How small can Sm⁷⁺ be?

The samarium ion Sm⁷⁺ has 55 electrons and a fixed nucleus, with H = Σᵢ(−½∇ᵢ² − 62/rᵢ) + W (continuum, nonrelativistic, atomic units), where W sums 1/rᵢⱼ over 1485 pairs. What do bounds on energies prove about ⟨Σrᵢ⟩, ⟨Σrᵢ²⟩ and ⟨Σ1/rᵢ²⟩ in an exact ground state, of energy E?

Bounds are rounded outwards (lower ones down, upper ones up), as are the two percentages that pin ⟨Σ1/rᵢ²⟩. The gap and percentages come from the printed numbers.

The Hartree–Fock determinant [Kr] 4d¹⁰ 4f⁴ 5s² 5p³ ⁸I° gives E ≤ −10022. So for an observable A and any number t, a lower bound L on H + tA gives, in the ground state, t⟨A⟩ ≥ L − E ≥ L + 10022. Smearing the 55 electrons to Gaussians of width s lowers their repulsion, and their difference from a screening charge (charges q shaped like exp(−r²/a²)) has a positive Coulomb energy. Dropping that square gives Onsager's inequality W ≥ Σᵢu(rᵢ) − D, with u(r) = maxₛ[Σq erf(r/√(a² + s²))/r − 1/(√(2π)s)] and D = ΣΣqq′/√(π(a² + a′²)). That leaves independent electrons, whose lowest levels we add up. At t = 0, (q, a) = (2, 0.025), (6.7, 0.076), (17.7, 0.2), (27.8, 0.62) gives D ≤ 3724.16 (the unrounded sum of self-energies near 63.8, 236, 625, 497 and cross terms near 189, 198, 101, 625, 336, 852). At a few radii, with one term for each Gaussian and the smeared electron's self-energy last, adding the terms as rounded:

r | best s | u(r) | screened charge 62 − ru
0.01 | 0.016 | 73 + 97 + 99 + 51 − 25 = 295 | 59.1
0.03 | 0.021 | 54 + 91 + 99 + 51 − 19 = 276 | 53.7
0.1 | 0.042 | 19.9 + 60.1 + 90.5 + 50.0 − 9.5 = 211.0 | 40.9
0.3 | 0.099 | 6.7 + 22.3 + 55.6 + 46.4 − 4.0 = 127.0 | 23.9
1 | 0.32 | 2.00 + 6.70 + 17.70 + 26.61 − 1.25 = 51.76 | 10.2
3 | 1.3 | 0.67 + 2.23 + 5.89 + 9.24 − 0.31 = 17.72 | 8.8

Lower bounds on the filled levels of −½∇² − 62/r + u are 1s² −1641.05, 2s² −265.69, 2p⁶ −253.75, 3s² −62.03, 3p⁶ −56.55, 3d¹⁰ −46.05, 4s² −15.63, 4p⁶ −13.45, 4d¹⁰ −9.49, 5s² −5.26, 4f⁷ −4.59, so E ≥ −6509.35 − 3724.16 ≥ −10234. That gap, 212 or 2.1% of the upper bound's size, gets divided by t, so t can't be small, while a large t distorts the atom.

The virial theorem puts the kinetic energy at T ≤ 10234. Hardy's inequality gives ⟨Σ1/rᵢ²⟩ ≤ 8T ≤ 81872. Filling oscillator shells, 2 × 1.5 + 6 × 2.5 + 12 × 3.5 + 20 × 4.5 + 15 × 5.5 = 232.5, gives ⟨Σrᵢ²⟩ ≥ 232.5²/2T ≥ 2.6. Filling hydrogenic ones gives ⟨Σ1/rᵢ⟩ ≤ 2√((2/2 + 8/8 + 18/18 + 27/32)T) ≤ 397, so ⟨Σrᵢ⟩ ≥ 55²/397 ≥ 7.6. Adding tA to the one-electron potential, and refitting the screening, gives, around the best t:

A | t | L | ⟨A⟩
Σ1/rᵢ² | −0.02 | −10671 | ≤ 32450
Σ1/rᵢ² | −0.05 | −11527 | ≤ 30100
Σ1/rᵢ² | −0.1 | −14352 | ≤ 43300
Σ1/rᵢ² | 0.03 | −9703 | ≥ 10633
Σ1/rᵢ² | 0.07 | −9145 | ≥ 12528
Σ1/rᵢ² | 0.15 | −8330 | ≥ 11280
Σrᵢ | 50 | −9230 | ≥ 15.8
Σrᵢ | 100 | −8368 | ≥ 16.5
Σrᵢ | 200 | −6822 | ≥ 16.0
Σrᵢ² | 50 | −9717 | ≥ 6.1
Σrᵢ² | 100 | −9341 | ≥ 6.8
Σrᵢ² | 200 | −8724 | ≥ 6.4

With the term 100r², (q, a) = (1.6, 0.023), (5, 0.063), (12.5, 0.15), (36, 0.37) gives D ≤ 4720.74 and, per electron, the lower bounds 1s² −1610.33, 2s² −236.25, 2p⁶ −224.03, 3s² −32.73, 3p⁶ −27.32, 3d¹⁰ −17.05, 4s² 24.92, 4p⁶ 27.08, 4d¹⁰ 30.59, 4f⁹ 33.21, so H + tA ≥ −4620.11 − 4720.74 ≥ −9341. Hence ⟨Σrᵢ²⟩ ≥ (−9341 + 10022)/100 ≥ 6.8. Compared with t = 0, this filling has 2 more in 4f, with 2 fewer in 5s.

With the term 100r, (q, a) = (1.6, 0.023), (5, 0.064), (13.4, 0.15), (35, 0.37) gives D ≤ 4776.21 and, per electron, the lower bounds 1s² −1605.42, 2s² −224.70, 2p⁶ −213.63, 3s² −13.49, 3p⁶ −8.58, 3d¹⁰ 0.58, 4s² 47.44, 4p⁶ 49.47, 4d¹⁰ 52.85, 4f⁹ 55.91, so H + tA ≥ −3591.29 − 4776.21 ≥ −8368. Hence ⟨Σrᵢ⟩ ≥ (−8368 + 10022)/100 ≥ 16.5.

The term −0.05/r² lowers the effective l of s states to √(¼ − 0.1) − ½ = −0.11. Then (q, a) = (1.9, 0.021), (6.8, 0.07), (18.3, 0.2), (27, 0.62) gives D ≤ 3807.61 and, per electron, the lower bounds 1s² −2143.00, 2s² −313.40, 2p⁶ −263.83, 3s² −71.70, 3p⁶ −58.40, 3d¹⁰ −46.56, 4s² −18.11, 4p⁶ −14.04, 4d¹⁰ −9.77, 5s² −5.89, 5p⁶ −4.81, 4f −4.78, so H + tA ≥ −7718.76 − 3807.61 ≥ −11527. Hence ⟨Σ1/rᵢ²⟩ ≤ (−11527 + 10022)/(−0.05) ≤ 30100.

For comparison, per electron in the determinant's (not canonical) orbitals:

subshell | ⟨1/r²⟩ | ⟨r⟩ | ⟨r²⟩
1s | 7577 | 0.0245 | 0.000800
2s | 826 | 0.104 | 0.0128
2p | 276 | 0.0885 | 0.00950
3s | 176 | 0.270 | 0.0831
3p | 58.6 | 0.260 | 0.0780
3d | 33.3 | 0.231 | 0.0628
4s | 42.0 | 0.608 | 0.416
4p | 13.6 | 0.623 | 0.440
4d | 6.98 | 0.660 | 0.503
4f | 3.22 | 0.770 | 0.715
5s | 8.53 | 1.37 | 2.07
5p | 2.75 | 1.45 | 2.36
sum over all 55 | 19772 | 26.9 | 23.9

So ⟨Σ1/rᵢ²⟩, of which 1s supplies 77%, is pinned between 63% and 153% of the determinant's value. The bound on ⟨Σrᵢ⟩ reaches 61% (from T alone, 28%), and that on ⟨Σrᵢ²⟩, of which 5p supplies 30%, reaches 28% (from T alone, 11%). Neither gets an upper bound, since for t < 0 the energy is unbounded below.